How strongly can electrons and light ions of charge 2 bind?

Electrons of charge −1 and principal masses 1, 1 and 5 neutralize ions of charge 2 and principal masses 4, 4 and 12, in three dimensions, with Coulomb forces, in Hartree units. Both are fermions, whose numbers of flavours (spins and valleys, electrons first) are (2, 2), (2, 8), (6, 1), (6, 2) or (6, 8). We bound e, the least energy per ion over all numbers of particles.

The ratios of lower to upper bounds come from the printed numbers, and are rounded up.

Freeze one species, and let the other, with ν flavours and density ρ, move among them. By the Lieb–Thirring inequality its kinetic energy is at least K∫ρ^(5/3), with K = 0.3(6π²/(1.456ν))^(2/3)/m, where the geometric mean mass m is 1.71 for electrons and 5.769 for ions. Each step is rounded to the safe side.

Baxter's inequality bounds the whole Coulomb energy by −pΣ1/Dᵢ, Dᵢ being a moving particle's distance to the nearest frozen one, and p = 5 for electrons or 8 for ions. Add and subtract μ for each moving particle. Minimizing over ρ, the well (p/r − μ)₊ around each frozen particle costs at most w/√μ, with w = (π²/2)(0.6/K)^(3/2)p³. So e ≥ −2μ − w/√μ for electrons, and −μ − 2w/√μ for ions.

Flavours | (2, 2) | (2, 8) | (6, 1) | (6, 2) | (6, 8)
electrons move: K | 1.307 | 1.307 | 0.6283 | 0.6283 | 0.6283
w | 191.9 | 191.9 | 575.7 | 575.7 | 575.7
best μ | 13.2 | 13.2 | 27.5 | 27.5 | 27.5
e ≥ | −79.3 | −79.3 | −165 | −165 | −165
ions move: K | 0.3874 | 0.1537 | 0.6150 | 0.3874 | 0.1537
w | 4870 | 19488 | 2435 | 4870 | 19488
best μ | 287 | 724 | 181 | 287 | 724
e ≥ | −862 | −2173 | −543 | −862 | −2173

Thomas–Fermi theory keeps the screening. By Teller's theorem its molecules lie above their separate atoms. For an atom of charge z, any screened potential zχ(br)/r with χ(0) = 1 gives E ≥ −1.6π(0.6/K)^(3/2)z^(5/2)I/√b − z²bJ/2, with I = ∫χ^(5/2)dy/√y and J = ∫χ′²dy. The best b turns that into −cz^(7/3)/K.

χ(y) | I, a Beta function | J | c ≤
(1 − y)⁷, cut at 1 | B(1/2, 37/2) = 0.4149 | 49/13 | 2.287
(1 − y)⁸, cut at 1 | B(1/2, 21) = 0.3891 | 64/15 | 2.283
(1 + y)^(−5/2) | B(1/2, 23/4) = 0.7554 | 25/24 | 2.221
(1 + y)^(−4) | B(1/2, 19/2) = 0.5827 | 16/9 | 2.232

By the Lieb–Oxford inequality, exchange and correlation gain at most 1.64∫ρ^(4/3). A share x of the kinetic energy caps that at 1.64²/(4xK) for each moving particle (all for unit charge; moving ions have z = 1/2, and 16 times the energy). So e ≥ −a/(1 − x) − s/x, which at best is −(√a + √s)², with the atoms' a = 11.20/K and s = 1.3448/K for electrons, and 14.11/K and 10.7584/K for ions. Finally, split H = (T₁ + θV) + (T₂ + (1 − θ)V) to use both kinetic energies. Bounds −A and −B go with the coupling's square, so e ≥ −θ²A − (1 − θ)²B, or −AB/(A + B) at best.

Flavours | (2, 2) | (2, 8) | (6, 1) | (6, 2) | (6, 8)
electrons move: a | 8.570 | 8.570 | 17.83 | 17.83 | 17.83
s | 1.029 | 1.029 | 2.141 | 2.141 | 2.141
e ≥ | −15.6 | −15.6 | −32.4 | −32.4 | −32.4
ions move: a | 36.43 | 91.81 | 22.95 | 36.43 | 91.81
s | 27.78 | 70.00 | 17.50 | 27.78 | 70.00
e ≥ | −128 | −323 | −80.6 | −128 | −323
electrons' θ, by Teller | 0.89 | 0.95 | 0.71 | 0.80 | 0.91
e ≥, both, by Baxter | −72.7 | −76.6 | −127 | −139 | −154
e ≥, both, by Teller | −14.0 | −14.9 | −23.2 | −25.9 | −29.5

From above, distant atoms with two electrons in one spherical 1s orbital and the direction-averaged reduced mass 180/167 give e ≤ −3.069. Fermi seas at ion density n give tn^(2/3) − un^(1/3), or −u²/(4t) at best.

Flavours | (2, 2) | (2, 8) | (6, 1) | (6, 2) | (6, 8)
t, kinetic | 5.829 | 5.529 | 3.353 | 3.061 | 2.761
u, exchange | 4.639 | 3.574 | 4.847 | 4.099 | 3.034
e ≤, seas | −0.922 | −0.577 | −1.75 | −1.37 | −0.833
best lower/best upper | 4.57 | 4.86 | 7.56 | 8.44 | 9.62

So the matter is stable, and its binding is known to within a factor that runs from 4.57 to 9.62.